A local average in the Ising ferromagnet in a field on the quartz net

The infinite quartz net has sites A, B and C in each cell (x,y,z). The bonds are A–B, A–B(−1,0,0), A–C(−1,0,−1), A–C(0,−1,−1), B–C, B–C(0,−1,0) and their translates, where a bare letter means cell 0. Each site has a spin + or −, and δᵢⱼ is 1 for equal spins and 0 otherwise, while uᵢ is 1 for + and 0 for −. The Boltzmann weight has a factor (5/3)^δᵢⱼ for each bond and (3/2)^uᵢ for each site. Up to a shift of the energy's zero, that is H = −ΣJσᵢσⱼ − hΣσᵢ with βJ = 0.255 and βh = 0.203. Bound ⟨uᵢ⟩ on site C, averaged over the lattice's symmetries, in any periodic Gibbs state.

Bounds are rounded outwards (lower ones down, upper ones up), and the gaps between them come from the printed numbers.

Averaging over lattice symmetries keeps a state Gibbs. In a Gibbs state any finite set of free sites has Boltzmann probabilities given its boundary (the Dobrushin–Lanford–Ruelle equations), but the boundary's distribution is unknown. So any quantity's average lies between its least and greatest conditional mean, and terms that average to zero by symmetry may be added to it first. The tables give these conditional means, with one boundary state for each distinct row of means, and in each ⟨X⟩ is the wanted average.

Let site 0 = A be free, with the boundary 1 = B, 2 = B(−1,0,0), 3 = C(−1,0,−1), 4 = C(0,−1,−1). Take X = u₀ and Y = (u₁ + u₂ + u₃ + u₄)/4. By symmetry ⟨X⟩ = ⟨Y⟩.
boundary | odds +:− | X | Y | X + (19/6)(X − Y) | X + (5/6)(X − Y)
++++ | 625:54 | 625/679 | 1 | 454/679 | 580/679
+++− | 25:6 | 25/31 | 3/4 | 0.985 | 0.853
++−− | 3:2 | 3/5 | 1/2 | 0.917 | 0.683
+−−− | 27:50 | 27/77 | 1/4 | 0.669 | 0.435
−−−− | 243:1250 | 0.1628 | 0 | 0.678 | 0.298
X + (19/6)(X − Y) is least at ++++, so ⟨X⟩ ≥ 454/679. X + (5/6)(X − Y) is greatest at ++++, so ⟨X⟩ ≤ 580/679.

Let sites 0 = B(−1,0,0) and 1 = A be free, with the boundary 2 = A(−1,0,0), 3 = C(−1,0,0), 4 = C(−1,−1,0), 5 = B, 6 = C(−1,0,−1), 7 = C(0,−1,−1). Take X = (u₀ + u₁)/2, Y = (u₂ + u₃ + u₄ + u₅ + u₆ + u₇)/6, V = δ₀₁ and W = (δ₀₂ + δ₀₃ + δ₀₄ + δ₁₅ + δ₁₆ + δ₁₇)/6. By symmetry ⟨X⟩ = ⟨Y⟩ and ⟨V⟩ = ⟨W⟩.
boundary | odds ++:+−:−+:−− | X | Y | V | W | X + (5/2)(X − Y) − (2/3)(V − W) | X + (11/10)(X − Y) − (1/2)(V − W)
++++++ | 15625:1350:1350:324 | 0.91024 | 1 | 0.85522 | 0.91024 | 0.7225 | 0.839
+++++− | 625:150:54:36 | 727/865 | 5/6 | 661/865 | 0.745 | 0.846 | 0.839
++++−− | 1875:1250:162:300 | 0.7195 | 2/3 | 0.6064 | 0.6743 | 0.897 | 0.812
+++−−− | 16875:31250:1458:7500 | 0.58212 | 1/2 | 0.42701 | 0.76095 | 1.010 | 0.83942
++−++− | 25:6:6:4 | 31/41 | 2/3 | 29/41 | 24/41 | 0.898 | 0.793
++−+−− | 225:150:54:100 | 327/529 | 1/2 | 325/529 | 0.530 | 0.857 | 0.706
++−−−− | 2025:3750:486:2500 | 0.473 | 1/3 | 0.516 | 0.633 | 0.900 | 0.685
+−−+−− | 81:54:54:100 | 135/289 | 1/3 | 181/289 | 443/867 | 0.725 | 0.557
+−−−−− | 729:1350:486:2500 | 0.325 | 1/6 | 0.638 | 0.645 | 0.726 | 0.503
−−−−−− | 6561:12150:12150:62500 | 0.2004 | 0 | 0.7397 | 0.7996 | 0.741 | 0.451
X + (5/2)(X − Y) − (2/3)(V − W) is least at ++++++, so ⟨X⟩ ≥ 0.7225. X + (11/10)(X − Y) − (1/2)(V − W) is greatest at +++−−−, so ⟨X⟩ ≤ 0.8395.

Using every such identity gives a linear program for the boundary states' probabilities. Each row below adds one set of free sites, which replaces any that it contains. Gaps are relative to |⟨uᵢ⟩ − 1/2|, the distance from random states, which is 0.314 at the last row's midpoint.
region added | unknowns | ⟨uᵢ⟩ ≥ | ⟨uᵢ⟩ ≤ | gap | time
each single site | 7 | 0.668 | 0.854 | 59% | <0.01 s
B(−1,0,0), A | 36 | 0.759 | 0.837 | 25% | 0.01 s
A, B, A(1,0,0) | 136 | 0.772 | 0.830 | 18% | 0.03 s
C(−1,−1,0), B(−1,0,0), A | 272 | 0.788 | 0.828 | 13% | 0.07 s
C(−1,0,−1), B(−1,1,−1), A(0,1,−1), A | 664 | 0.790 | 0.827 | 12% | 0.4 s
C(0,−1,−1), B(0,−1,0), A(1,−1,0), A, B | 1,584 | 0.801 | 0.824 | 7.3% | 5 s
C(0,−1,−1), B(0,−1,0), C(0,−1,0), A(1,−1,0), A, B | 1,600 | 0.805 | 0.823 | 5.7% | 4 s

In row 4, the range is [0.244, 0.899] from one region and its own symmetries alone, [0.718, 0.838] with identities between single sites and [0.786, 0.828] with those between pairs. With the weight (5/3)^(δᵢⱼ) changed to w^(δᵢⱼ), row 4 gives [0.645, 0.647] at w = 6/5, [0.683, 0.689] at w = 4/3, [0.755, 0.974] at w = 5/2 and [0.009, 0.997] at w = 4.